Is there a gap in a qubit chain with the moves 0011 ↔ 1100 and 0111 ↔ 1101 ↔ 1110?

Each site of an infinite chain has the states |0⟩, |1⟩, and H = Σhᵢ, where hᵢ acts on 4 consecutive sites as 3P₁ + P₂ + P₃, with orthogonal projectors on
P₁: |0011⟩ − 3|1100⟩
P₂: |0111⟩ − 2|1101⟩ + |1110⟩
P₃: the span of |0010⟩, |0100⟩, |1111⟩
Bound Δ, the infimum of the positive spectrum over all finite defects and domain walls between zero-energy states.

All bounds are rounded outwards (lower ones down, upper ones up). The percentage width comes from the printed bounds, as does the percentage after “at least”, which is rounded down.

The moves conserve the count N(1). Up to period 3, the repeating patterns on which no term acts are 0 and 01.

Upper bounds. H maps a finite defect in such patterns only to other shapes and positions of it, and any positive level among these is at least Δ (z is the Bloch phase per step, tried at ±1). A search of hundreds of defects for low levels gave these examples:
- …000 11 000… only hops, in steps of 2. On it 10H = 30 − 9z − 9z⁻¹. At z = 1 this is 6/5.
- …000 1010… cannot move. On it H = 1.
- …0101 1 1010… reaches more than 1000 shapes. Keeping 3, 10, 40, 200, 1000 of them, always adding the narrowest neighbour (widths up to 4, 6, 8, 10, 13), and minimizing ⟨H²⟩/⟨H⟩, which ignores zero modes, gives Δ ≤ 0.349, 0.228, 0.220, 0.219, 0.2188, the last at z = 1.

On 5 sites, h₁+h₂ splits the strings on which it acts into connected classes. Those with the lowest nonzero levels are:
00010 (and 5 more with this spectrum): 1
00100 (and 1 more with this spectrum): 2
00111 01101 01110 10011 11001 11010 11100: [[14,−10,5,0,−27,0,0], [−10,20,−10,0,0,0,0], [5,−10,10,0,0,−10,5], [0,0,0,9,0,0,−27], [−27,0,0,0,81,0,0], [0,0,−10,0,0,20,−10], [0,0,5,−27,0,−10,86]]/30, characteristic polynomial x³(3600x⁴ − 28800x³ + 77300x² − 78600x + 26181), eigenvalues 0 (×3), 0.703, 1.07, 3.02, 3.21
01111 10111 11011 11101 11110: [[7,0,−2,1,0], [0,1,0,−2,1], [−2,0,4,−2,0], [1,−2,−2,5,−2], [0,1,0,−2,7]]/6, characteristic polynomial x(6x² − 10x + 3)(6x² − 14x + 7), eigenvalues 0, (5 − √7)/6, (7 − √7)/6, (5 + √7)/6, (7 + √7)/6

On 7 sites, h₁+h₂+h₃+h₄ has these classes:
0000010 (and 16 more with this spectrum): 1
0000011 0001100 0110000 (and 1 more with this spectrum): [[3,−9,0], [−9,30,−9], [0,−9,27]]/10, eigenvalues 0, 21/10, 39/10
0000100 (and 11 more with this spectrum): 2
the 19 strings connected to 0000111: eigenvalues 0, 0.00101, 0.0645, 0.672, 0.870, …
the 31 strings connected to 0001111: eigenvalues 0, 0.00179, 0.0523, 0.253, 0.363, …
0010010 (and 1 more with this spectrum): 3
the 21 strings connected to 0011111: eigenvalues 0.00275, 0.251, 0.284, 0.407, …
0100011 0101100: [[13,−9], [−9,27]]/10, characteristic polynomial 10x² − 40x + 27, eigenvalues (20 − √130)/10, (20 + √130)/10
0111111 1011111 1101111 1110111 1111011 1111101 1111110: [[19,0,−2,1,0,0,0], [0,13,0,−2,1,0,0], [−2,0,11,−2,−2,1,0], [1,−2,−2,6,−2,−2,1], [0,1,−2,−2,11,−2,0], [0,0,1,−2,−2,17,−2], [0,0,0,1,0,−2,19]]/6, eigenvalues 0.622, 1.61, 1.92, 2.36, …
1000110 1011000: [[3,−9], [−9,27]]/10, eigenvalues 0, 3
1111111: 4

Lower bounds. Let εₘ be the least nonzero level of m consecutive terms with open ends. Terms more than 3 apart commute, so their products are ≥ 0, and ‖h‖ ≤ 3. Squaring the block and adding its translates, as Knabe did, then gives Δ ≥ (mεₘ − 3² × 3)/(m − 3), which no length below makes positive. More flexibly, a semidefinite program makes Σᵢⱼhᵢhⱼ/(m − |i − j|) − γΣhᵢ/m + Y⊗1 − 1⊗Y ≥ 0 on the block, where Y acts on the excited states of m − 1 terms, within each class of strings that they connect. Over all translates Y cancels and only distant products are missing, so H² ≥ γH and Δ ≥ γ.
m | largest matrix | εₘ ≥ | in the class of | unknowns in Y | γ | seconds
4 | 31 | 0.00101 | 0000111 | 175 | fails (≈ −0.81) | 0.06
5 | 58 | 0.000813 | 00001111 | 937 | fails (≈ −0.088) | 0.4
6 | 121 | 0.000112 | 000000111 | 4121 | 0.2087 | 15
7 | 235 | 0.00009 | 0000001111 | – | not run | 0.2

What mattered at m = 6. Each version of that inequality is limited by a worst block state (uncertified), whose products at distance 0, 1, … add up to about the best γ, in units of its energy. With Y = 0 it has 9, 1, 37, 12, 2, 39% of its energy on successive terms, whereas Y forces equal shares.
version | % of its energy in the leading parts of h | products by distance | γ
Y = 0 | P₂: 91, P₁: 6, P₃: 3 | 1.123, −0.168, −0.023, −1.819, 0.009, 0.009 | none
no products beyond distance 3 | P₂: 89, P₁: 6, P₃: 5 | 1.119, −0.165, −0.391, −0.437 | 0.125
full | P₂: 94, P₁: 3, P₃: 3 | 1.064, −0.127, −0.400, −0.381, 0.031, 0.021 | 0.2087

So 0.2087 ≤ Δ ≤ 0.2188, a width of 4.6% of the upper bound. The level ε₇ ≤ 0.00010, with 56, 4, 40, <1, <1, ≈0, ≈0% of its energy on successive terms, lies at least 99% below Δ: the ends put it inside the bulk gap.